Two spin-½ fermions in a box with a barrier, in one dimension

Two spin-½ fermions (ħ = m = 1) move in the continuum between hard walls at x = ±6, in the potential v(x) = 2χ[0, 1], where χ is 1 on its interval and 0 elsewhere. They have the softened dipolar repulsion w(r) = 2/(r² + 1)^(3/2). E is the lowest singlet, and E′ the lowest triplet.

Bounds, including those on w, one-particle levels and Onsager's cost, are rounded outwards (lower ones down, upper ones up). Tabulated gaps come from the printed numbers.

The lowest one-particle levels are:
orbital | free wavenumber | energy to first order in v | certified at least
1 | (1/12)π | 0.0343 + 0.3258 | 0.1153
2 | (1/6)π | 0.1371 + 0.0288 | 0.1627
3 | (1/4)π | 0.3084 + 0.2728 | 0.4599
4 | (1/3)π | 0.5483 + 0.0978 | 0.6455
Dropping w gives E ≥ 2 × 0.1153 = 0.2306, and w ≥ w(12) ≥ 0.001 raises that to 0.2316.

Onsager: w is positive definite, so the two particles with countercharges 0.4 and 0.3 at −2.75 and 3.25 have energy ≥ 0, self-terms included. In place of their repulsion, v gains 0.4w(|x + 2.75|) + 0.3w(|x − 3.25|), at a cost of ½(2 + 0.4² + 0.3²)w(0) + 0.12w(6) ≤ 2.252. The new levels give E ≥ 2 × 0.438 − 2.252 = −1.376, worse than dropping w.

A preliminary trial state gives E ≤ 0.3. Bazley's inequality w ≥ P[P(w + c)⁻¹P]⁻¹P − c holds for any projection P and shift c > 0. If P keeps the orbital products with energy under the cutoff 0.3 + c, all others stay at or above 0.3, and a finite matrix gives the bound. For the orbitals (1,1) alone, ⟨w⟩ ≈ 0.743 would become 1/1.448 − 0.3 ≈ 0.391 at c = 0.3. The cutoff 0.6 keeps (1,1), (1,2), (1,3) and (2,2), where 1/(w + 0.3) ≈ [[1.448, −0.341, 0.005, −0.074], [−0.341, 3.035, −0.109, 0.365], [0.005, −0.109, 1.207, −0.036], [−0.074, 0.365, −0.036, 1.297]]. From unrounded entries and orbital energies, H becomes [[0.640, 0.078, 0.004, 0.019], [0.078, 0.329, 0.029, −0.093], [0.004, 0.029, 1.107, 0.015], [0.019, −0.093, 0.015, 0.824]], which gives 0.292. The final trial state's main configurations in the first eight orbitals have these uncertified weights.
orbitals | energy | in that matrix's lowest state | in the final trial state
(1,2) | 0.1153 + 0.1627 = 0.2780 | 0.9179 | 0.9173
(1,1) | 2 × 0.1153 = 0.2306 | 0.0495 | 0.0478
(2,2) | 2 × 0.1627 = 0.3254 | 0.0313 | 0.0320
(1,3) | 0.1153 + 0.4599 = 0.5752 | 0.0013 | 0.0013
(2,3) | 0.1627 + 0.4599 = 0.6226 | left out | 0.0008
(1,4) | 0.1153 + 0.6455 = 0.7608 | left out | 0.0003
all others | – | under 0.0005 | 0.0005

Rayleigh–Ritz gives upper bounds, and gaps are relative to w's effect, 0.0622.
c | cutoff | states | lower | upper | gap | time
0.3 | 0.6 | 4 | 0.2922 | 0.2942 | 3.2% | 30 ms
1 | 1.3 | 12 | 0.29272 | 0.29293 | 0.34% | 30 ms
3 | 3.3 | 33 | 0.292785 | 0.292803 | 0.029% | 30 ms
So 0.292785 ≤ E ≤ 0.292803. Even without w, the enclosures of the orbital energies would leave a gap of 9.5×10⁻⁶. The trial state has ⟨w⟩ ≈ 0.0143 and largest natural occupations 1.058, 0.941, 0.001, under 0.001.

The same method encloses the other state.
state | bound without w | main orbitals and weight | lower | upper | minus E
lowest triplet | 0.2780 | (1,2), over 99% | 0.2929283 | 0.2929379 | [0.0001253, 0.0001529]

Other repulsions give:
w | E | E′ − E
0.2/(r² + 1)^(3/2) | [0.27596, 0.27599] | [0.00365, 0.00370]
0.5/(r² + 1)^(3/2) | [0.28093, 0.28095] | [0.00101, 0.00105]
1/(r² + 1)^(3/2) | [0.28530, 0.28532] | [0.00040, 0.00044]
3/(r² + 1)^(3/2) | [0.29972, 0.29974] | [0.00004, 0.00008]